Barta's bound for the XXZ model on a polyhedron of 15 quadrilaterals

For 17 spins 1/2, H = Σ (SᵢˣSⱼˣ + SᵢʸSⱼʸ + 0.5 SᵢᶻSⱼᶻ) over 30 bonds: the path 1–2–…–17, 1–4, 1–8, 2–7, 3–6, 4–13, 5–10, 5–14, 6–9, 8–13, 9–12, 10–15, 11–16, 12–17, 14–17. Bound the lowest energy E with total Sᶻ = 1/2, and the step from E to the lowest energy with Sᶻ = 3/2.

Bounds are rounded outwards (lower ones down, upper ones up) unless marked “about”, and the stars' minima are rounded down. Errors and the step's range come from the printed bounds.

Rotating the sublattice {2,4,6,8,10,12,14,16} by π about z (Marshall) makes every exchange element −1/2, so E ≥ min Hψ/ψ for any ψ > 0 on the 24,310 configurations with 8 spins down. If a counts antiparallel bonds, ψ = 1 has Hψ/ψ = 3.75 − 0.75a. As a is at most 30 and averages 30×2×8×9/(17×16) = 270/17, −18.75 ≤ E ≤ −8.161.

Take ψ = tᵃ with t = 1.17. Exchanging an antiparallel bond's spins adds −½t^(the change in a) to the diagonal energy. The worst configuration at 12 of the 22 values of a:
a | configurations | down spins of the worst | Hψ/ψ
30 | 1 | {2,4,6,8,10,12,14,16} | −3.75 − ½(6t⁻⁴ + 12t⁻⁵ + 12t⁻⁶) ≥ −10.427
26 | 9 | {2,4,6,8,10,11,12,14} | −2.75 − ½(t⁴ + 2t⁻¹ + 2t⁻³ + 7t⁻⁴ + 6t⁻⁵ + 8t⁻⁶) ≥ −9.962
24 | 48 | {1,3,5,7,10,12,13,16} | −2.25 − ½(4 + 2t⁻¹ + 4t⁻² + 6t⁻³ + 6t⁻⁴ + 2t⁻⁵) ≥ −10.496
22 | 186 | {2,5,6,8,10,12,13,16} | −1.75 − ½(4t² + 4t⁻¹ + 4t⁻² + 4t⁻³ + 6t⁻⁴) ≥ −10.508
20 | 1029 | {1,4,6,7,11,12,14,15} | −1.25 − ½(4t + 6 + 4t⁻¹ + 6t⁻²) ≥ −10.491
19 | 1584 | {2,4,5,7,10,12,13,16} | −1 − ½(4t² + 4t + 4 + 2t⁻¹ + 2t⁻² + 2t⁻³ + t⁻⁴) ≥ −10.555
18 | 2720 | {1,2,6,11…15} | −0.75 − ½(4t² + 6t + 4 + 2t⁻² + 2t⁻³) ≥ −10.353
16 | 3723 | {3,4,6,7,11,12,13,15} | −0.25 − ½(2t³ + 7t² + 2t + 2 + 2t⁻¹ + t⁻²) ≥ −10.033
14 | 2967 | {2,3,4,10,11,12,13,15} | 0.25 − ½(t⁵ + t⁴ + t³ + 7t² + 2t + 2) ≥ −9.546
12 | 1294 | {1,4,5,6,9,10,11,12} | 0.75 − ½(t⁶ + t⁵ + 2t⁴ + 2t³ + 3t² + 3t) ≥ −8.913
10 | 183 | {3,4,5,6,9,10,11,12} | 1.25 − ½(2t⁶ + 2t⁵ + 2t⁴ + 2t³ + 2t²) ≥ −8.353
8 | 24 | {1…7,10} | 1.75 − ½(2t⁶ + t⁴ + 2t³ + 2t + 1) ≥ −5.024
The other values of a give at least −10.489, so E ≥ −10.555. Raising t worsens the row a = 19, and lowering it a = 22. Numerically, those values of a hold 14% and 5.0% of the true state's weight.

For comparison, a star of d bonds with Sᶻ = m has its lowest level at −Δ/4 − ½√((d+1)²/4 + (Δ² − 1)m²) if |m| ≤ (d − 1)/2, where Δ = 0.5 is the zz coupling. Its polarized states, at Δd/4, lie higher. H is the sum of the stars of 3 and 4 bonds around {2,4,6,8,10,12,14,16}, with the minima −0.125 − 4/4 and −0.125 − ½√(2.5² − 0.75×0.5²), so E ≥ −2×1.125 − 6×1.357 = −10.392.

The eigenvector certifies −9.42070 ≤ E ≤ −9.42069. Barta's and Rayleigh's bounds, each optimized, with parameters counted after symmetry and errors relative to that upper end:
  tᵃ (1 parameter): −10.548 (12%) and −9.239 (1.9%)
  a factor per bond and site (6 parameters, 0.1 s): −10.399 (10%) and −9.264 (1.7%)
  + pairs at distance 2 (14 parameters, 0.2 s): −9.978 (5.9%) and −9.371 (0.53%)
  + all pairs (20 parameters, 0.3 s): −9.847 (4.5%) and −9.397 (0.25%)
Rayleigh's best t is about 1.222, and at its unrounded value Barta's bound is about −10.9.

With 7 spins down, such functions give [−9.37, −8.97]. So by them alone the step lies between −9.37 + 9.397 = 0.027 and −8.97 + 9.847 = 0.877. That sector's eigenvector certifies [−8.98352, −8.98351], and the two eigenvectors narrow the difference to [0.43717, 0.43719].